Band bottom of a hexagonal array of antidots with space group P6/mmm

A particle in the infinite continuum has H = −∇²/(4π²) + V. The cell is spanned by two unit vectors 120° apart and a perpendicular one of length 1. With centres in fractional coordinates, V = 1 in a ball of radius 0.44 centred at (0, 0, 0); and V = 0 elsewhere. Bound its least energy E₀.

Bounds are rounded outwards (lower ones down, upper ones up), and each term in a sum's upper bound is rounded up. Percentage widths come from the printed numbers.

The balls fill f = (4π/3)×0.44³/(√3/2) ≈ 0.412018 of the cell. So ⟨V⟩ ≈ 0.41202, its variance is σ² ≈ 0.242259, and 0 ≤ E₀ ≤ 0.413. Wave vectors are listed in the reciprocal basis, so exp(2πi G·r) is periodic for integers G = (h, j, l), and |G|² = (4/3)[h² + hj + j² + 0.75l²]. The ground state is periodic, and every wave but the constant has kinetic energy t = |G|² ≥ 1. Temple's bound is ⟨V⟩ − σ²/(1 − ⟨V⟩) ≥ 0.000, no better than min V. Capping all those t at 1 lowers H to 1 + V minus the projector on the constant. So E is a lower bound if 1 + V − E is positive, with harmonic mean at least 1. At E = 0.233 that mean is 1/(0.412018/1.767 + 0.587982/0.767) ≈ 1.0002.

The Fourier coefficients are V(G) = V f F S, where F = 3(sin x − x cos x)/x³ at x = 2π|G| × radius, and S is the mean of exp(−2πi G·r) over the centres. Let w sum |V(G)|² over a set of equivalent G, so that by Parseval the w total σ². Off the constant, H ≥ t, so by the Schur complement any E below 1 with Σ w/(t − E) ≤ ⟨V⟩ − E is a lower bound. Try E = 0.237, with F and w calculated from unrounded values:

G | count | t | x | F | S | w | w/(t − 0.237) ≤
(0, 0, 1) | 2 | 1 | 2.76 | 0.417 | 1 | 0.059100 | 0.0775
(1, 0, 0) | 6 | 4/3 | 3.19 | 0.289 | 1 | 0.085268 | 0.0778
(1, 0, 1) | 12 | 7/3 | 4.22 | 0.044 | 1 | 0.003929 | 0.0019
(1, 1, 0) | 6 | 4 | 5.53 | −0.084 | 1 | 0.007133 | 0.0019
(0, 0, 2) | 2 | 4 | 5.53 | −0.084 | 1 | 0.002378 | 0.0007
(1, 1, 1) | 12 | 5 | 6.18 | −0.079 | 1 | 0.012838 | 0.0027
(2, 0, 0) | 6 | 16/3 | 6.38 | −0.072 | 1 | 0.005288 | 0.0011
(1, 0, 2) | 12 | 16/3 | 6.38 | −0.072 | 1 | 0.01058 | 0.0021

The remaining 0.05575, or 23% of σ², has t ≥ 19/3 and adds at most 0.0092. The total, 0.1749, is under ⟨V⟩ − E ≥ 0.1750, so E₀ ≥ 0.237, which beats 0.233.

Now keep all waves below t = Λ, and write [g] for a function's matrix in them. Schur's bound subtracts ([V²] − [V]²)/(Λ − E) from [V]. Capping the kinetic energy at Λ replaces [V] by [1/(Λ + V − E)]⁻¹ − Λ + E, since a positive g is at least [1/g]⁻¹. Either way, E is a lower bound if t plus that matrix has no eigenvalue below E.

waves | Λ | Ritz (upper) | Schur | capped | width/(⟨V⟩ − E₀) | time
1 | 1 | 0.42 | 0.13 | 0.23 | 167% | 5 ms
21 | 4 | 0.308 | 0.284 | 0.288 | 18% | 6 ms
59 | 19/3 | 0.3004 | 0.2924 | 0.2931 | 6.4% | 12 ms
145 | 12 | 0.2990 | 0.2960 | 0.2961 | 2.5% | 41 ms
405 | 25 | 0.29832 | 0.29737 | 0.29739 | 0.82% | 0.3 s
1057 | 44 | 0.29817 | 0.29774 | 0.29775 | 0.37% | 3.1 s

So 0.29775 ≤ E₀ ≤ 0.29817. The table's percentages take ⟨V⟩ − E₀ as 0.11385. From 145 waves on, the width falls about as Λ^−1.5. The Ritz state has kinetic energy 0.090, and 21% of its weight in the balls, which fill 41%.

Second-order perturbation theory has Σw/t ≈ 0.05910 + 0.06395 + 0.00168 + 0.00178 + 0.00059 + 0.00257 + 0.00099 + 0.00198, plus at most 0.0089. Its energy, in [0.270, 0.280], is provably too low.

At other strengths:

V scaled by | ⟨V⟩ | capped, one wave | E₀ from 405 waves
−1 | −0.412 | −0.642 | [−0.5521, −0.5510]
0.25 | 0.103 | 0.088 | [0.0947, 0.0949]
1 | 0.412 | 0.233 | [0.29739, 0.29832]
4 | 1.648 | 0.354 | [0.6044, 0.6121]